A lower bound from an effective Hamiltonian: two C–H σ bonds and one C–N σ bond of dimethylamine with its C3–H10 bond stretched to 1.90 Å

Dimethylamine (C₂H₇N, SMILES CNC, with its heavy atoms numbered from the left), with its C3–H10 bond stretched from 1.09 to 1.90 Å. Bond lengths in Å: N–C3 1.45; C3–H9 1.10. We keep 6 electrons in 6 delocalized RHF/cc-pVDZ orbitals, named by their main parts, and freeze the other 20. Filled in the mean field: 1 = σ(N–C3) + σ(C3–H9), 2 = σ(N–C3) − σ(C3–H9), 3 = σ(C3–H10). Empty: 4 = σ*(C3–H10), 5 = σ*(C3–H9) − σ*(N–C3), 6 = σ*(C3–H9) + σ*(N–C3).
H = Σ h_pq E_pq + ½ Σ (pq|rs) (E_pq E_rs − δ_qr E_ps), where E_pq = a†_p↑ a_q↑ + a†_p↓ a_q↓. It is defined by these rounded integrals, in millihartree, with h_pq = h_qp and (pq|rs) = (qp|rs) = (rs|pq). Any others are small, and are set to zero.
h11 = −3090, h22 = −2753, h33 = −2146, h44 = −2105, h55 = −1998, h66 = −1995, h12 = −2, h13 = 33, h14 = −88, h15 = −254, h16 = 65, h23 = −24, h24 = 73, h25 = 140, h26 = 200, h34 = −403, h35 = 53, h36 = 32, h45 = 12, h46 = 7, h56 = 48
(11|11) = 651, (11|22) = 503, (11|33) = 337, (11|44) = 394, (11|55) = 548, (11|66) = 539, (22|22) = 575, (22|33) = 334, (22|44) = 384, (22|55) = 527, (22|66) = 514, (33|33) = 458, (33|44) = 465, (33|55) = 320, (33|66) = 346, (44|44) = 515, (44|55) = 375, (44|66) = 409, (55|55) = 566, (55|66) = 511, (66|66) = 563
(12|12) = 121, (13|13) = 26, (14|14) = 29, (15|15) = 100, (16|16) = 66, (23|23) = 19, (24|24) = 19, (25|25) = 81, (26|26) = 101, (34|34) = 152, (35|35) = 16, (36|36) = 16, (45|45) = 22, (46|46) = 25, (56|56) = 99
(11|12) = 76, (11|13) = −31, (11|14) = 10, (11|15) = 48, (11|16) = 14, (11|23) = 6, (11|24) = −17, (11|25) = −74, (11|26) = −15, (11|34) = 118, (11|35) = −12, (11|36) = −23, (11|46) = −19, (11|56) = −79, (22|12) = −61, (22|13) = −28, (22|14) = 9, (22|15) = 39, (22|16) = −15, (22|23) = 30, (22|24) = −12, (22|25) = 6, (22|26) = −30, (22|34) = 114, (22|35) = −3, (22|36) = 10, (22|45) = 7, (22|46) = 22, (22|56) = 45, (33|12) = −12, (33|13) = 34, (33|14) = 24, (33|15) = 43, (33|16) = −21, (33|23) = −19, (33|24) = −10, (33|25) = −17, (33|26) = −53, (33|34) = −25, (33|35) = −6, (33|36) = −5, (33|45) = −6, (33|46) = −7, (44|12) = −13, (44|13) = 32, (44|14) = 35, (44|15) = 66, (44|16) = −27, (44|23) = −17, (44|24) = −20, (44|25) = −31, (44|26) = −78, (44|34) = 14, (44|35) = −10, (44|36) = −7, (44|45) = −6, (44|46) = −6, (55|12) = −19, (55|13) = −38, (55|15) = 57, (55|16) = −8, (55|23) = 27, (55|24) = −6, (55|25) = −20, (55|26) = −6, (55|34) = 116, (55|35) = −11, (55|46) = 7, (55|56) = 4, (66|12) = 26, (66|13) = −15, (66|14) = 18, (66|15) = 32, (66|16) = −6, (66|23) = 11, (66|24) = −18, (66|25) = −38, (66|26) = −55, (66|34) = 126, (66|35) = −11, (66|36) = −15, (66|46) = −5, (66|56) = −24
(12|14) = −6, (12|15) = −36, (12|16) = 33, (12|23) = −20, (12|24) = −3, (12|25) = −49, (12|26) = 12, (12|34) = −5, (12|35) = −3, (12|36) = −26, (12|45) = −7, (12|46) = −31, (12|56) = −95, (13|14) = 22, (13|16) = −8, (13|23) = −12, (13|24) = −7, (13|26) = −17, (13|34) = −10, (13|35) = 7, (13|36) = −5, (13|45) = 10, (13|46) = −7, (14|15) = 13, (14|16) = −11, (14|23) = −7, (14|24) = −11, (14|25) = −4, (14|26) = −21, (14|34) = 21, (14|35) = 7, (14|36) = −5, (14|45) = 15, (14|46) = −5, (15|16) = −46, (15|23) = 3, (15|24) = −6, (15|25) = −15, (15|26) = −66, (15|34) = 33, (15|35) = −22, (15|45) = −11, (15|46) = 5, (15|56) = 17, (16|23) = −12, (16|24) = −10, (16|25) = −41, (16|26) = 29, (16|34) = −14, (16|35) = 5, (16|36) = −4, (16|45) = 3, (16|56) = −40, (23|24) = 14, (23|25) = 15, (23|26) = 9, (23|34) = 12, (23|56) = 21, (24|25) = 14, (24|26) = 17, (24|34) = −16, (24|36) = −3, (24|45) = −6, (24|46) = −9, (24|56) = 9, (25|26) = 29, (25|34) = −13, (25|35) = 14, (25|36) = 20, (25|45) = 8, (25|46) = 15, (25|56) = 62, (26|34) = −33, (26|35) = 22, (26|36) = 6, (26|45) = 14, (26|46) = −3, (26|56) = −5, (34|35) = −12, (34|36) = −7, (34|46) = 3, (35|36) = 3, (35|45) = 16, (35|56) = 6, (36|46) = 18, (36|56) = 21, (45|56) = 6, (46|56) = 24

The aim is a lower bound on the lowest singlet level from a small matrix. The search is for the few configurations that have to be treated exactly. The exact low levels and their states were computed first, by diagonalization. No proof relies on them, but they were used to pose the problem, and help to choose where to start, which bounds to try or keep and when to stop. A ket such as |22ud00⟩ is the normalized, spin-adapted configuration with those occupations n1, n2, …, where u and d are single electrons that raise and lower the running spin by ½ (Condon–Shortley phases, creators in orbital order). Numbers are shown rounded, so 0.00 need not be exactly zero, and bounds are rounded outwards. Any number whose inputs aren't all shown comes from unrounded values, and a list of the lowest or largest may stop within a tie.

Setting up
E₁ ≤ E₂ ≤ … are the levels of H on the 175 singlet configurations of 6 electrons.
Measure energies from ⟨222000|H|222000⟩ = 2h11 + 2h22 + 2h33 + (11|11) + (22|22) + (33|33) + 4(11|22) + 4(11|33) + 4(22|33) − 2(12|12) − 2(13|13) − 2(23|23) = −2·3090 − 2·2753 − 2·2146 + 651 + 575 + 458 + 4·503 + 4·337 + 4·334 − 2·121 − 2·26 − 2·19 = −9930. The mean field of |222000⟩, F_pq = h_pq + Σ_r n_r [(pq|rr) − ½(pr|rq)], has F11 = −906, F22 = −644, F33 = −391, F44 = 181, F55 = 595 and F66 = 620, with the rest at most 6 in size.
The lowest diagonal energies:
  |222000⟩ at 0
  ⟨22ud00|H|22ud00⟩ = F44 − F33 − (33|44) + 2(34|34) = 181 + 391 − 465 + 2·152 = 411 (σ(C3–H10) → σ*(C3–H10))
  ⟨2u2d00|H|2u2d00⟩ = F44 − F22 − (22|44) + 2(24|24) = 181 + 644 − 384 + 2·19 = 479
  |220200⟩ at 561, |22u00d⟩ at 697

Round 1
Gershgorin's theorem, with positive weights w, comes from a square (w_g c_f ± w_f c_g)² in the amplitudes of each two coupled configurations. Outside a chosen model space, it puts H above the diagonal matrix G_f = H_ff − R_f/w_f, with R_f = Σ |H_fg| w_g over the others outside. If the model space has m configurations, then by min-max level m + 1 is at least the lowest row G_f.
Take |222000⟩ as the model space. To reach a target t, start at w = 1 and keep raising each weight to the first whole number above R_f/(H_ff − t).
Take the target t = 0.2 H_ff − 370, the best for the fold below of ten that were tried, each raised by bisection as far as limited weights allow. 55 rows fall short, the worst needing 1709/699 = 2.4 for |22ud00⟩, 1485/753 = 2.0 for |2u2d00⟩ and 2142/1216 = 1.8 for |2udu0d⟩. The weights settle at 35 for |22ud00⟩; 27 for |2u2d00⟩; 25 for |2udu0d⟩; 24 for |220200⟩; 23 for |2uud0d⟩; 22 for |2ud200⟩; 3 to 20 for 168 more. For example:
  |22ud00⟩: 411 − (107·14 to |ududud⟩ + 101·14 to |20ud02⟩ + 21301 to 69 others)/35 = −281
Let i and j run over a model space, and on the span of the other configurations let H be at least a diagonal matrix with entries b_f > e. Completing the square in their amplitudes folds them into the effective Hamiltonian M_ij = H_ij − Σ_f H_if H_fj/(b_f − e) (Löwdin's partitioning). As H − e has no more negative eigenvalues than M − e, and M falls as e rises, level k is at least the lesser of e and M's k-th eigenvalue.
Fold into |222000⟩, with b_f = 0.2 H_ff − 370 and e = −381. This e is a round value near the best one, which was found numerically. The largest terms:
  |220200⟩: coupling 152; H_ff = 561, b_f − e = 123
  |202002⟩: coupling 101; H_ff = 1812, b_f − e = 373
  |ud20ud⟩: coupling 107; H_ff = 2045, b_f − e = 420
  |022020⟩: coupling 100; H_ff = 2227, b_f − e = 456
Then:
  M11 = 0 − 152²/123 − 101²/373 − 107²/420 − … = −383.84
So E₁ ≥ −383.9.
A configuration with the coupling v to M's eigenvector costs the bound v²/(b_f − e), against a second-order estimate of v²/(H_ff − e). Moving it into the model space should save about the difference, but moving in a low configuration may instead raise every b_f.
Candidates:
  |22ud00⟩: H_ff = 411, v = 0, cost 0, estimate 0
  |220200⟩: H_ff = 561, v = 152, cost 188, estimate 25
  |2u2d00⟩: H_ff = 479, v = 1.4, cost 0.019, estimate 0.002
  |202002⟩: H_ff = 1812, v = 101, cost 27, estimate 4.7
  |ud20ud⟩: H_ff = 2045, v = 107, cost 27, estimate 4.7
Moving in each pair, with a new scan of the targets for each:
  |22ud00⟩ and |220200⟩, with t = 0.2 H_ff − 290: E₁ ≥ −251
  |22ud00⟩ and |2u2d00⟩, with t = −140: E₁ ≥ −326
  |22ud00⟩ and |202002⟩, with t = −200: E₁ ≥ −318
  |22ud00⟩ and |ud20ud⟩, with t = −200: E₁ ≥ −330
  |220200⟩ and |2u2d00⟩, with t = 0.2 H_ff − 320: E₁ ≥ −267
  |220200⟩ and |202002⟩, with t = 0.2 H_ff − 330: E₁ ≥ −261
  |220200⟩ and |ud20ud⟩, with t = 0.2 H_ff − 330: E₁ ≥ −267
  |2u2d00⟩ and |202002⟩, with t = 0.2 H_ff − 330: E₁ ≥ −348
  |2u2d00⟩ and |ud20ud⟩, with t = 0.2 H_ff − 330: E₁ ≥ −352
  |202002⟩ and |ud20ud⟩, with t = 0.2 H_ff − 340: E₁ ≥ −349

Round 2
Take |222000⟩, |22ud00⟩ and |220200⟩ as the model space.
Take the target t = 0.2 H_ff − 290. 60 rows fall short, the worst needing 1454/673 = 2.2 for |2u2d00⟩, 1570/880 = 1.8 for |2ud200⟩ and 2085/1136 = 1.8 for |2udu0d⟩. The weights settle at 39 for |2u2d00⟩; 33 for |2udu0d⟩; 31 for |2ud200⟩; 29 for |2uud0d⟩; 28 for |22u0d0⟩, |u22d00⟩ and |2udud0⟩; 4 to 27 for 165 more. For example:
  |2u2d00⟩: 479 − (114·31 to |2ud200⟩ + 64·22 to |ud2ud0⟩ + 20779 to 67 others)/39 = −181
Fold into |222000⟩, |22ud00⟩ and |220200⟩, with b_f = 0.2 H_ff − 290 and e = −251. The largest terms:
  |2u200d⟩: couplings 1.4, −66, 0; H_ff = 952, b_f − e = 151
  |2uud0d⟩: couplings −52, −18, −57; H_ff = 1258, b_f − e = 213
  |2u020d⟩: couplings 0, −63, −57; H_ff = 1530, b_f − e = 267
  |202002⟩: couplings 101, 0, 0; H_ff = 1812, b_f − e = 323
  |ud20ud⟩: couplings 107, 0, 0; H_ff = 2045, b_f − e = 370
Then:
  M11 = 0 − 101²/323 − 107²/370 − 100²/406 − … = −230.3
  M22 = 411 − 66²/151 − 107²/453 − 101²/409 − … = 158.7
  M33 = 561 − 107²/484 − 101²/442 − 100²/516 − … = 356.3
  M23 = 55.2 − 63·57/267 − 59·54/302 − 18·57/213 + … = 7.2
  M13 = 152 − 52·57/213 − 45·57/252 − 36·33/173 + … = 107.5
M's lower triangle:
  |222000⟩: −230.3
  |22ud00⟩: −23.8, 158.73
  |220200⟩: 107.5, 7.2, 356.3
Its eigenvalues are −250.9, 160.2 and 375.4. So E₁ ≥ −251.
The eigenvector for E₁ is (0.98, 0.06, −0.17). Candidates:
  |2u2d00⟩: H_ff = 479, v = 3.5, cost 0.22, estimate 0.017
  |2ud200⟩: H_ff = 738, v = 23.5, cost 5.1, estimate 0.56
  |202002⟩: H_ff = 1812, v = 99, cost 30, estimate 4.8
  |ud20ud⟩: H_ff = 2045, v = 105, cost 30, estimate 4.8
  |022020⟩: H_ff = 2227, v = 98, cost 24, estimate 3.9
Moving in each pair, with a new scan of the targets for each:
  |2u2d00⟩ and |2ud200⟩, with t = 0.2 H_ff − 250: E₁ ≥ −233
  |2u2d00⟩ and |202002⟩, with t = −100: E₁ ≥ −220
  |2u2d00⟩ and |ud20ud⟩, with t = −100: E₁ ≥ −220
  |2u2d00⟩ and |022020⟩, with t = 0.2 H_ff − 260: E₁ ≥ −228
  |2ud200⟩ and |202002⟩, with t = 0.2 H_ff − 250: E₁ ≥ −218
  |2ud200⟩ and |ud20ud⟩, with t = 0.2 H_ff − 250: E₁ ≥ −228
  |2ud200⟩ and |022020⟩, with t = 0.2 H_ff − 260: E₁ ≥ −225
  |202002⟩ and |ud20ud⟩, with t = 0.2 H_ff − 270: E₁ ≥ −217
  |202002⟩ and |022020⟩, with t = 0.2 H_ff − 280: E₁ ≥ −222
  |ud20ud⟩ and |022020⟩, with t = 0.2 H_ff − 280: E₁ ≥ −226

Round 3
Take |222000⟩, |22ud00⟩, |220200⟩, |202002⟩ and |ud20ud⟩ as the model space.
Take the target t = 0.2 H_ff − 270. 57 rows fall short, the worst needing 1444/653 = 2.2 for |2u2d00⟩, 1570/860 = 1.8 for |2ud200⟩ and 2046/1116 = 1.8 for |2udu0d⟩. The weights settle at 39 for |2u2d00⟩; 33 for |2udu0d⟩; 32 for |2ud200⟩; 29 for |2udud0⟩; 4 to 28 for 166 more. For example:
  |2u2d00⟩: 479 − (114·32 to |2ud200⟩ + 64·22 to |ud2ud0⟩ + 20359 to 65 others)/39 = −173
Fold into |222000⟩, |22ud00⟩, |220200⟩, |202002⟩ and |ud20ud⟩, with b_f = 0.2 H_ff − 270 and e = −217. The largest terms:
  |202020⟩: couplings 81, 0, 0, 99, −149; H_ff = 1673, b_f − e = 282
  |2020ud⟩: couplings 41, 0, 0, −129, 88; H_ff = 1788, b_f − e = 305
  |200202⟩: couplings 0, 0, 101, 152, 0; H_ff = 2407, b_f − e = 428
  |ud02ud⟩: couplings 0, 0, 107, 0, 152; H_ff = 2616, b_f − e = 470
  |022020⟩: couplings 100, 0, 0, 0, −124; H_ff = 2227, b_f − e = 392
  |022002⟩: couplings 66, 0, 0, 121, −149; H_ff = 2242, b_f − e = 395
Then:
  M11 = 0 − 100²/392 − 81²/282 − 52²/199 − … = −177.3
  M22 = 411 − 66²/137 − 107²/439 − 101²/395 − … = 143.4
  M33 = 561 − 107²/470 − 101²/428 − 100²/502 − … = 345.7
  M44 = 1812 − 129²/305 − 152²/428 − 120²/355 − … = 1432.6
  M45 = −124 + 99·149/282 + 121·149/395 + 129·88/305 + … = −22.0
M's lower triangle:
  |222000⟩: −177.3
  |22ud00⟩: −25.9, 143.4
  |220200⟩: 104.6, 3.1, 345.65
  |202002⟩: 48.2, −38.6, −64.3, 1432.6
  |ud20ud⟩: 156.5, −14.7, −48.2, −22.0, 1655.3
Its eigenvalues are −215.4, 143.4, 362.9, 1437.8 and 1671.0. So E₁ ≥ −217.

A trial state for E₁
Let ψ be the normalized lowest state in a trial space of selected configurations, with the mean μ (an upper bound), the residual r = (H − μ)ψ and the variance σ² = |r|². Select |222000⟩, |22ud00⟩, |220200⟩, |202002⟩ and |ud20ud⟩. Then μ = −49.9 and σ² = 48300. Here ψ = 0.97|222000⟩ − 0.24|220200⟩ − 0.06|202002⟩ − 0.05|ud20ud⟩ + 0.03|22ud00⟩.

Result
So E₁ lies in [−217, −49.9], a window of 167.1. Diagonalization gives E₁ = −76.5 and E₂ = 346 (computed).

A second case: one C–H σ bond and two C–N σ bonds of dimethylamine with the three bonds at N each 24° out of plane

Dimethylamine (C₂H₇N, SMILES CNC, with its heavy atoms numbered from the left), with the three bonds at N each 24° out of plane. Bond lengths in Å: C1–N, N–C3 1.45; C1–H5 1.10. We keep 6 electrons in 6 localized RHF/6-31G orbitals, and freeze the other 20. Filled in the mean field: 1 = σ(C1–N), 2 = σ(N–C3), 3 = σ(C1–H5). Empty: 4 = σ*(C1–N), 5 = σ*(N–C3), 6 = σ*(C1–H5).
Now H has these integrals:
h11 = −3235, h22 = −2976, h33 = −2636, h44 = −2250, h55 = −1927, h66 = −1785, h12 = −243, h13 = −149, h14 = 104, h15 = −50, h16 = −29, h23 = −23, h24 = 82, h25 = −309, h26 = 17, h34 = −107, h35 = 2, h36 = −229, h45 = 45, h46 = −73, h56 = −2
(11|11) = 734, (11|22) = 470, (11|33) = 393, (11|44) = 664, (11|55) = 453, (11|66) = 407, (22|22) = 734, (22|33) = 257, (22|44) = 453, (22|55) = 664, (22|66) = 259, (33|33) = 683, (33|44) = 418, (33|55) = 245, (33|66) = 629, (44|44) = 653, (44|55) = 439, (44|66) = 432, (55|55) = 653, (55|66) = 249, (66|66) = 626
(12|12) = 24, (13|13) = 14, (14|14) = 170, (15|15) = 20, (16|16) = 16, (24|24) = 20, (25|25) = 170, (34|34) = 22, (36|36) = 157, (45|45) = 20, (46|46) = 24
(11|12) = 28, (11|13) = 18, (11|14) = −50, (11|16) = −6, (11|24) = −28, (11|25) = 119, (11|26) = −4, (11|34) = 33, (11|36) = 93, (11|46) = 9, (11|56) = −7, (22|12) = 28, (22|13) = 9, (22|14) = −119, (22|15) = 28, (22|16) = −4, (22|25) = 50, (22|26) = −16, (22|34) = 23, (22|36) = 29, (22|46) = 16, (22|56) = −6, (33|12) = 10, (33|13) = 16, (33|14) = 91, (33|16) = 26, (33|24) = −17, (33|25) = 20, (33|26) = 6, (33|34) = 4, (33|35) = −4, (33|36) = −5, (33|45) = −8, (33|46) = 10, (44|12) = 18, (44|13) = 13, (44|14) = −28, (44|16) = −7, (44|24) = −21, (44|25) = 120, (44|34) = 23, (44|36) = 104, (44|45) = 4, (44|56) = −7, (55|12) = 18, (55|13) = 7, (55|14) = −120, (55|15) = 21, (55|16) = −5, (55|25) = 28, (55|26) = −14, (55|34) = 22, (55|36) = 27, (55|45) = 4, (55|46) = 13, (55|56) = −5, (66|12) = 8, (66|13) = 9, (66|14) = 92, (66|16) = 18, (66|24) = −17, (66|25) = 26, (66|26) = 6, (66|36) = −8, (66|45) = −6
(12|13) = 4, (12|14) = −11, (12|15) = 18, (12|24) = −18, (12|25) = 11, (12|34) = 4, (12|45) = −17, (12|46) = 4, (13|14) = 10, (13|16) = 12, (13|34) = 16, (13|36) = 11, (13|46) = 14, (14|16) = 7, (14|24) = −5, (14|25) = −61, (14|26) = 7, (14|34) = −5, (14|36) = 38, (14|45) = −8, (14|46) = −9, (14|56) = 4, (15|24) = −15, (15|25) = −5, (15|45) = −18, (16|25) = −5, (16|34) = 13, (16|36) = −6, (16|46) = 17, (24|36) = −6, (24|45) = 18, (25|34) = 6, (25|36) = 12, (25|45) = 8, (25|56) = −6, (34|36) = 7, (34|46) = 19, (36|46) = −9

The aim is a lower bound on the lowest singlet level from a small matrix. The search is for the few configurations that have to be treated exactly. Again the exact levels and states were used to pose the problem, and help to choose where to start, which bounds to try or keep and when to stop.

Setting up
E₁ ≤ E₂ ≤ … are the levels of H on the 175 singlet configurations of 6 electrons.
Measure energies from ⟨222000|H|222000⟩ = 2h11 + 2h22 + 2h33 + (11|11) + (22|22) + (33|33) + 4(11|22) + 4(11|33) + 4(22|33) − 2(12|12) − 2(13|13) = −2·3235 − 2·2976 − 2·2636 + 734 + 734 + 683 + 4·470 + 4·393 + 4·257 − 2·24 − 2·14 = −11139. The mean field of |222000⟩ has F11 = −813, F22 = −812, F33 = −667, F44 = 608, F55 = 607, F66 = 632, F12 = −167, F13 = −97, F23 = −27, F45 = 29, F46 = −17 and F56 = −28, with the rest at most 5 in size.
The lowest diagonal energies:
  |222000⟩ at 0
  ⟨22ud00|H|22ud00⟩ = F44 − F33 − (33|44) + 2(34|34) = 608 + 667 − 418 + 2·22 = 901 (σ(C1–H5) → σ*(C1–N))
  ⟨22u00d|H|22u00d⟩ = F66 − F33 − (33|66) + 2(36|36) = 632 + 667 − 629 + 2·157 = 984 (σ(C1–H5) → σ*(C1–H5))
  |2u2d00⟩ at 1007

Round 1
Take |222000⟩ as the model space.
Take the target t = 0.4 H_ff − 70, the best for the fold below of ten that were tried, each raised by bisection as far as limited weights allow. 45 rows fall short, the worst needing 1224/611 = 2.0 for |22ud00⟩, 1294/687 = 1.9 for |22u0d0⟩ and 1393/712 = 2.0 for |u2200d⟩. The weights settle at 40 for |22ud00⟩; 39 for |u2200d⟩; 38 for |u22d00⟩; 36 for |u220d0⟩; 35 for |22u0d0⟩ and |2u20d0⟩; 34 for |2u2d00⟩; 2 to 33 for 167 more. For example:
  |22ud00⟩: 901 − (135·23 to |u2d200⟩ + 74·38 to |u22d00⟩ + 18460 to 41 others)/40 = 292
Solving numerically puts the best energy e for the fold below near −128. For comparison, first take e = 0.
Fold into |222000⟩, with b_f = 0.4 H_ff − 70 and e = 0. The largest terms:
  |220002⟩: coupling 157; H_ff = 1705, b_f − e = 612
  |202020⟩: coupling 170; H_ff = 1909, b_f − e = 694
  |ud2ud0⟩: coupling 76; H_ff = 1749, b_f − e = 630
  |022200⟩: coupling 170; H_ff = 1913, b_f − e = 695
Then:
  M11 = 0 − 170²/694 − 170²/695 − 157²/612 − … = −152.7
So E₁ ≥ −152.7. As e falls from 0, M rises at the rate Σ H_1f²/(b_f − e)² = 0.23 at first, so the two meet below −153/1.23 = −124, rounded up.
Fold into |222000⟩, with b_f = 0.4 H_ff − 70 and e = −128. The largest terms:
  |220002⟩: coupling 157; H_ff = 1705, b_f − e = 740
  |202020⟩: coupling 170; H_ff = 1909, b_f − e = 822
  |ud2ud0⟩: coupling 76; H_ff = 1749, b_f − e = 758
  |022200⟩: coupling 170; H_ff = 1913, b_f − e = 823
Then:
  M11 = 0 − 170²/822 − 170²/823 − 157²/740 − … = −128.1
So E₁ ≥ −128.1.
Candidates:
  |22ud00⟩: H_ff = 901, v = −1.4, cost 0.005, estimate 0.002
  |202020⟩: H_ff = 1909, v = 170, cost 35, estimate 14
  |u22d00⟩: H_ff = 1097, v = 0, cost 0, estimate 0
  |022200⟩: H_ff = 1913, v = 170, cost 35, estimate 14
Moving in each one, with a new scan of the targets for each:
  |22ud00⟩, with t = 0.4 H_ff − 50: E₁ ≥ −126
  |202020⟩, with t = 380: E₁ ≥ −107
  |u22d00⟩, with t = 0.4 H_ff − 40: E₁ ≥ −125
  |022200⟩, with t = 0.4 H_ff − 60: E₁ ≥ −108

Round 2
Take |222000⟩ and |202020⟩ as the model space.
Take the target t = 380. 20 rows fall short, the worst needing 1224/521 = 2.3 for |22ud00⟩, 1294/649 = 2.0 for |22u0d0⟩ and 1393/690 = 2.0 for |u2200d⟩. The weights settle at 8 for |22ud00⟩; 7 for |u220d0⟩, |22u0d0⟩, |u2200d⟩ and |u22d00⟩; 2 to 6 for 81 more; 1 elsewhere. For example:
  |22ud00⟩: 901 − (135·4 to |u2d200⟩ + 74·7 to |u22d00⟩ + 2903 to 41 others)/8 = 406
Fold into |222000⟩ and |202020⟩, with b_f = G_f and e = −107. The largest terms:
  |220002⟩: couplings 157, 0; H_ff = 1705, b_f − e = 780
  |uu2dd0⟩: couplings 80, 106; H_ff = 2041, b_f − e = 597
  |ud2020⟩: couplings 7.1, −218; H_ff = 1942, b_f − e = 489
  |022200⟩: couplings 170, 0; H_ff = 1913, b_f − e = 935
  |002220⟩: couplings 0, 170; H_ff = 3826, b_f − e = 2052
Then:
  M11 = 0 − 157²/780 − 170²/935 − 76²/534 − … = −93.9
  M22 = 1909 − 218²/489 − 106²/597 − 170²/2052 − … = 1751.4
  M12 = 170 − 80·106/597 − 76·27/534 + 7.1·218/489 + … = 153.4
M's lower triangle:
  |222000⟩: −93.9
  |202020⟩: 153.4, 1751.4
Its eigenvalues are −106.6 and 1764.1. So E₁ ≥ −107.
The eigenvector for E₁ is (1.00, −0.08). Candidates:
  |22ud00⟩: H_ff = 901, v = −1.4, cost 0.004, estimate 0.002
  |220002⟩: H_ff = 1705, v = 156.5, cost 31, estimate 13.5
  |u22d00⟩: H_ff = 1097, v = 0, cost 0, estimate 0
  |ud2ud0⟩: H_ff = 1749, v = 73.5, cost 10, estimate 2.9
  |022200⟩: H_ff = 1913, v = 169, cost 31, estimate 14
Moving in each pair, with a new scan of the targets for each:
  |22ud00⟩ and |220002⟩, with t = 450: E₁ ≥ −83.2
  |22ud00⟩ and |u22d00⟩, with t = 470: E₁ ≥ −96.5
  |22ud00⟩ and |ud2ud0⟩, with t = 460: E₁ ≥ −91.6
  |22ud00⟩ and |022200⟩, with t = 450: E₁ ≥ −84.5
  |220002⟩ and |u22d00⟩, with t = 440: E₁ ≥ −84.1
  |220002⟩ and |ud2ud0⟩, with t = 190: E₁ ≥ −80.6
  |220002⟩ and |022200⟩, with t = 0.4 H_ff − 50: E₁ ≥ −67.1
  |u22d00⟩ and |ud2ud0⟩, with t = 0.4 H_ff − 20: E₁ ≥ −98.2
  |u22d00⟩ and |022200⟩, with t = 0.3 H_ff + 150: E₁ ≥ −84.5
  |ud2ud0⟩ and |022200⟩, with t = 410: E₁ ≥ −79.7

Round 3
Take |222000⟩, |202020⟩, |220002⟩ and |022200⟩ as the model space.
Take the target t = 0.4 H_ff − 50. 43 rows fall short, the worst needing 1197/591 = 2.0 for |22ud00⟩, 1294/667 = 1.9 for |22u0d0⟩ and 1365/692 = 2.0 for |u2200d⟩. The weights settle at 40 for |22ud00⟩; 39 for |u2200d⟩; 38 for |u22d00⟩; 37 for |22u0d0⟩; 36 for |u220d0⟩; 35 for |2u20d0⟩; 2 to 34 for 165 more. For example:
  |22ud00⟩: 901 − (135·21 to |u2d200⟩ + 74·38 to |u22d00⟩ + 17924 to 39 others)/40 = 312
Fold into |222000⟩, |202020⟩, |220002⟩ and |022200⟩, with b_f = 0.4 H_ff − 50 and e = −67.1. The largest terms:
  |200022⟩: couplings 0, 157, 170, 0; H_ff = 3622, b_f − e = 1466
  |ud2200⟩: couplings 7.1, 0, 0, −218; H_ff = 1944, b_f − e = 795
  |uu2dd0⟩: couplings 80, 106, 0, 106; H_ff = 2041, b_f − e = 833.5
  |ud2020⟩: couplings 7.1, −218, 0, 0; H_ff = 1942, b_f − e = 794
  |020202⟩: couplings 0, 0, 170, 157; H_ff = 3618, b_f − e = 1464
  |002220⟩: couplings 0, 170, 0, 170; H_ff = 3826, b_f − e = 1547.5
Then:
  M11 = 0 − 76²/717 − 80²/833.5 − 51²/676 − … = −25.8
  M22 = 1909 − 218²/794 − 170²/1547.5 − 157²/1466 − … = 1784.7
  M33 = 1705 − 126²/768 − 170²/1464 − 170²/1466 − … = 1620.6
  M44 = 1913 − 218²/795 − 119²/731 − 170²/1547.5 − … = 1766.5
  M24 = 0 − 170·170/1547.5 − 106·106/833.5 − 27·27/717 + … = −35.2
M's lower triangle:
  |222000⟩: −25.8
  |202020⟩: 156.9, 1784.7
  |220002⟩: 152.7, −19.0, 1620.6
  |022200⟩: 154.0, −35.2, −25.8, 1766.5
Its eigenvalues are −67.1, 1633.5, 1766.8 and 1812.7. So E₁ ≥ −67.1.

A trial state for E₁
Select |222000⟩, |202020⟩, |220002⟩ and |022200⟩. Then μ = −43.67 and σ² = 19100. Here ψ = 0.99|222000⟩ − 0.09|220002⟩ − 0.09|202020⟩ − 0.09|022200⟩.
The largest |r| are 70 on |ud2ud0⟩, 61 on |uu2dd0⟩ and 49 on |u2du0d⟩. Totals above each cut:
  above 30: four configurations, gain 6.4, share 63%
  above 20: nine configurations, gain 7.8, share 83%
  above 10: 19 configurations, gain 8.9, share 96%
  above 5: 29 configurations, gain 9.2, share 99%
Here the gains are second-order estimates, and the shares are parts of |r|². Add all above 10, and then any whose new residuals are above it, which takes the trial space from four to 26 configurations. Then μ = −52.16 and σ² = 895.

Result
So E₁ lies in [−67.1, −52.1], a window of 15. Diagonalization gives E₁ = −52.59 and E₂ = 751 (computed).